Confinement by zero-point motion across flat valleys

(a) A particle in four dimensions has H = −∇² + V with V = 18x²y² + 2x²z² + 2y²z² + y²u²/2 + z²u²/2 (ħ²/2m = 1). E₀ is its lowest energy. V vanishes along every axis. Show that the spectrum is discrete all the same, and enclose E₀.
(b) As in (a), with V = 18x²y² + 2x²z² + 2y²z² + 2y²u² + z²u²/2.

Bounds are rounded outwards (lower ones down, upper ones up), and the constant 1.018 is rounded down. Percentage gaps come from the rounded numbers as printed.

(a) Split each term 2kx²y² of V into equal halves. One borrows a share s of y's kinetic energy, with −s∂²/∂y² + kx²y² ≥ √(sk)|x|, and the other borrows likewise from x. What is left separates, and −μ∂²/∂x² + g|x| ≥ 1.018(μg²)^(1/3) by the first zero of Ai′. That operator has a discrete spectrum, so H has too.

Let x lend 9/25, y lend 4/25, z lend 4/25 and u lend 4/25 to each term that contains it. Then
  x: μ = 1 − 2(9/25) = 7/25, g = √((4/25)·9) + √((4/25)·1) = 6/5 + 2/5 = 8/5, μg² = 448/625
  y: μ = 1 − 3(4/25) = 13/25, g = √((9/25)·9) + √((4/25)·1) + √((4/25)·(1/4)) = 9/5 + 2/5 + 1/5 = 12/5, μg² = 1872/625
  z: μ = 1 − 3(4/25) = 13/25, g = √((9/25)·1) + √((4/25)·1) + √((4/25)·(1/4)) = 3/5 + 2/5 + 1/5 = 6/5, μg² = 468/625
  u: μ = 1 − 2(4/25) = 17/25, g = √((4/25)·(1/4)) + √((4/25)·(1/4)) = 1/5 + 1/5 = 2/5, μg² = 68/625
so E₀ ≥ 1.018[(448/625)^(1/3) + (1872/625)^(1/3) + (468/625)^(1/3) + (68/625)^(1/3)] > 3.78.

Upper bound. Let ψ² be Gaussian with variances (α, β, δ, ε) and mean 0, so that its kinetic energy is 1/(4α) + 1/(4β) + 1/(4δ) + 1/(4ε). Here ⟨V⟩ = 18αβ + 2αδ + 2βδ + βε/2 + δε/2. With α = 1/5, β = 1/5, δ = 2/5 and ε = 1, E₀ ≤ (5/4 + 5/4 + 5/8 + 1/4) + (18/25 + 4/25 + 4/25 + 1/10 + 1/5) = 943/200 < 4.72.

So 3.78 ≤ E₀ ≤ 4.72, a gap of 20% of the upper bound.

(b) Let x lend 1/4, y lend 9/64, z lend 9/64 and u lend 1/4 to each term that contains it. Then
  x: μ = 1 − 2(1/4) = 1/2, g = √((9/64)·9) + √((9/64)·1) = 9/8 + 3/8 = 3/2, μg² = 9/8
  y: μ = 1 − 3(9/64) = 37/64, g = √((1/4)·9) + √((9/64)·1) + √((1/4)·1) = 3/2 + 3/8 + 1/2 = 19/8, μg² = 13357/4096
  z: μ = 1 − 3(9/64) = 37/64, g = √((1/4)·1) + √((9/64)·1) + √((1/4)·(1/4)) = 1/2 + 3/8 + 1/4 = 9/8, μg² = 2997/4096
  u: μ = 1 − 2(1/4) = 1/2, g = √((9/64)·1) + √((9/64)·(1/4)) = 3/8 + 3/16 = 9/16, μg² = 81/512
so E₀ ≥ 1.018[(9/8)^(1/3) + (13357/4096)^(1/3) + (2997/4096)^(1/3) + (81/512)^(1/3)] > 4.03.

Upper bound. Here ⟨V⟩ = 18αβ + 2αδ + 2βδ + 2βε + δε/2. With α = 1/5, β = 1/5, δ = 2/5 and ε = 3/5, E₀ ≤ (5/4 + 5/4 + 5/8 + 5/12) + (18/25 + 4/25 + 4/25 + 6/25 + 3/25) = 593/120 < 4.95.

So 4.03 ≤ E₀ ≤ 4.95, a gap of 19% of the upper bound.